Moment hierarchy for a Kitaev–Γ-type model on a three-coordinated hexagonal net, K = (−1, −1), Γ = −0.3

Spins 1/2 with Pauli matrices σ = (X, Y, Z) sit on an infinite three-coordinated hexagonal net. Its 3D cell has six sites (A1 to A6), and A4(0,0,1) is A4 shifted by (0,0,1) cells. Each cell's nine bonds form two symmetry classes:
class 1, K₁ = −1: x-bond A1–A6; y-bond A2–A3; z-bond A4–A5 (making dimers)
class 2, K₂ = −1: x-bonds A2–A4(0,0,1), A3–A5(0,−1,1); y-bonds A1–A4, A5–A6(1,1,0); z-bonds A1–A2, A3–A6(1,0,0) (making chains)
H = Σ K σᵞᵢσᵞⱼ + Γ Σ (σᵅᵢσᵝⱼ + σᵝᵢσᵅⱼ) counts each bond once, with Γ = −0.3. Here γ is the bond's own axis, and α and β are the other two. Bound the ground-state energy per site, e.

Bounds and proved ranges are rounded outwards (lower ends down, upper ends up). Gaps and percentages come from the printed numbers.

Let k₁, k₂ be the means of ⟨σᵞσᵞ⟩ over each class and g₁, g₂ those of ⟨σᵅσᵝ + σᵝσᵅ⟩ over each class. Then e = −0.5 k₁ − k₂ − 0.15 g₁ − 0.3 g₂. A symmetry that permutes the bonds' axes permutes X, Y and Z with them, by a rotation that includes time reversal if the permutation is odd. One bond is diagonal in Bell states, with levels 1, 1, −0.4, −1.6. Term by term, e ≥ −(3/2) × 1.6 = −2.4000.

Any state bounds e from above. These repeat a unit along the given cell vectors, perhaps with commuting or disjoint gates on top, so that interval arithmetic can evaluate them on the infinite lattice.
optimized unit | repeated by | e ≤
six unentangled spins | (1,0,0) (0,1,0) (0,0,1) | −0.8 + 10⁻⁶
six spins with 9 commuting gates exp(−iθSᶻSᶻ), one a bond, in local axes | (1,0,0) (0,1,0) (0,0,1) | −1.1086
one 12-site cluster | (1,0,0) (0,1,0) (0,0,2) | −1.0607
one 12-site cluster joined by three 4-site gates | (1,0,0) (0,1,0) (0,0,2) | −1.1491

The matrix ⟨P†Q⟩ over any list of operators is positive semidefinite in every state. A ground state averaged over symmetries keeps its energy, so entries can be equated under translations and 12 point operations, and many vanish or coincide by spin symmetries and time reversal. Optimizing over the remaining entries, or moments, is a semidefinite program, whose dual certificate is verified in interval arithmetic. The list is centred on A1, with 1 included, and reach is the sum of an operator's sites' distances from the centre, in bonds. For example, with A1, A6, A4, A2 as sites 0 to 3, the matrix's real part includes
P \ Q | X₀ | X₁ | Y₃ | iZ₀Y₂ | iZ₀Z₁
X₀ | 1 | k₁ | ⟨X₀Y₃⟩ | k₂ | (1/2)g₁
X₁ | k₁ | 1 | ⟨X₁Y₃⟩ | 0 | (1/2)g₁
Y₃ | ⟨X₀Y₃⟩ | ⟨X₁Y₃⟩ | 1 | 0 | 0
iZ₀Y₂ | k₂ | 0 | 0 | 1 | ⟨Z₁Y₂⟩
iZ₀Z₁ | (1/2)g₁ | (1/2)g₁ | 0 | ⟨Z₁Y₂⟩ | 1

rung | operators added (how many) | moments | e ≥ | relative gap to −1.1491 | uncertified k₁, k₂, g₁, g₂ | seconds
1 | X, Y, Z to reach 1 (12); H's own bond strings to reach 1 (9) | 10 | −1.3857 | 21% | 0.58, 0.58, 1.15, 1.15 | <0.1
2 | X, Y, Z to reach 3 (66); H's own bond strings to reach 5 (63) | 481 | −1.3857 | 21% | 0.58, 0.58, 1.15, 1.15 | 0.1
3 | other Pauli strings on bonds to reach 3 (54) | 601 | −1.2780 | 11% | 0.54, 0.54, 1.03, 1.03 | 0.2
4 | products of spins two steps apart to reach 2 (81) | 1260 | −1.2603 | 9.7% | 0.54, 0.53, 1.02, 1.01 | 1
5 | three-spin products to reach 2 (81) | 1386 | −1.2530 | 9.0% | 0.53, 0.53, 1.00, 1.00 | 1
6 | other Pauli strings on bonds to reach 5 (126); three-spin products to reach 5 (324) | 4280 | −1.2281 | 6.9% | 0.52, 0.52, 0.98, 0.98 | 21
Three-spin products live on connected triples.

Starting from rung 5's −1.2530, each group of operators is either dropped or extended by one shell, and the extensions' gains were used to choose rung 6:
operators | e ≥ if dropped | next reach (how many) | moments | e ≥ if extended
X, Y, Z | −1.2757 | 4 (126) | 2144 | −1.2490
H's own bond strings | −1.2548 | 7 (135) | 2455 | −1.2481
other Pauli strings on bonds | −1.2707 | 5 (126) | 2109 | −1.2417
products of spins two steps apart | −1.2681 | not run | – | –
three-spin products | −1.2603 | 3 (243) | 1848 | −1.2411
Dropping X, Y, Z costs most, 0.0227 or 22% of that rung's gap. Of the extensions that were run, that of three-spin products gains most, 0.0119 or 11% of that rung's gap.

Rung 6 raises the −2.4000 found by hand to −1.2281, with a separate certificate that isn't printed. So −1.2281 ≤ e ≤ −1.1491, which is 0.3491 to 0.4281 below the unentangled state's −0.8. Diagonalizing 12 sites with periods (1,0,0) (0,1,0) (0,0,2) gives an uncertified −1.2503, which the lower bound rules out for the infinite lattice. Minimizing and maximizing a mean under rung 5 and e ≤ −1.1491 bounds it too.
symmetry-averaged mean | rung 6, uncertified | best trial state | proved range
k₁ | 0.525 | 0.653 | 0.114 to 0.878
k₂ | 0.524 | 0.404 | 0.269 to 0.661
g₁ | 0.982 | 0.591 | not run
g₂ | 0.981 | 1.100 | 0.374 to 1.273

At other values of Γ, rung 5 and a state with commuting gates, its repeating unit and angles chosen afresh for each row, give these bounds, beside the rung's uncertified means:
Γ | e ≥ | e ≤ | relative gap | k₁ | k₂ | g₁ | g₂
−0.9 | −2.1724 | −1.9380 | 12% | 0.52 | 0.52 | 1.03 | 1.03
−0.7 | −1.8635 | −1.6618 | 12% | 0.52 | 0.52 | 1.03 | 1.03
−0.5 | −1.5567 | −1.3866 | 12% | 0.53 | 0.53 | 1.02 | 1.02
−0.1 | −0.9576 | −0.8465 | 13% | 0.54 | 0.54 | 0.95 | 0.95
0.1 | −0.9544 | −0.8465 | 13% | 0.55 | 0.54 | −0.89 | −0.94
0.5 | −1.5425 | −1.3866 | 11% | 0.57 | 0.50 | −0.96 | −1.03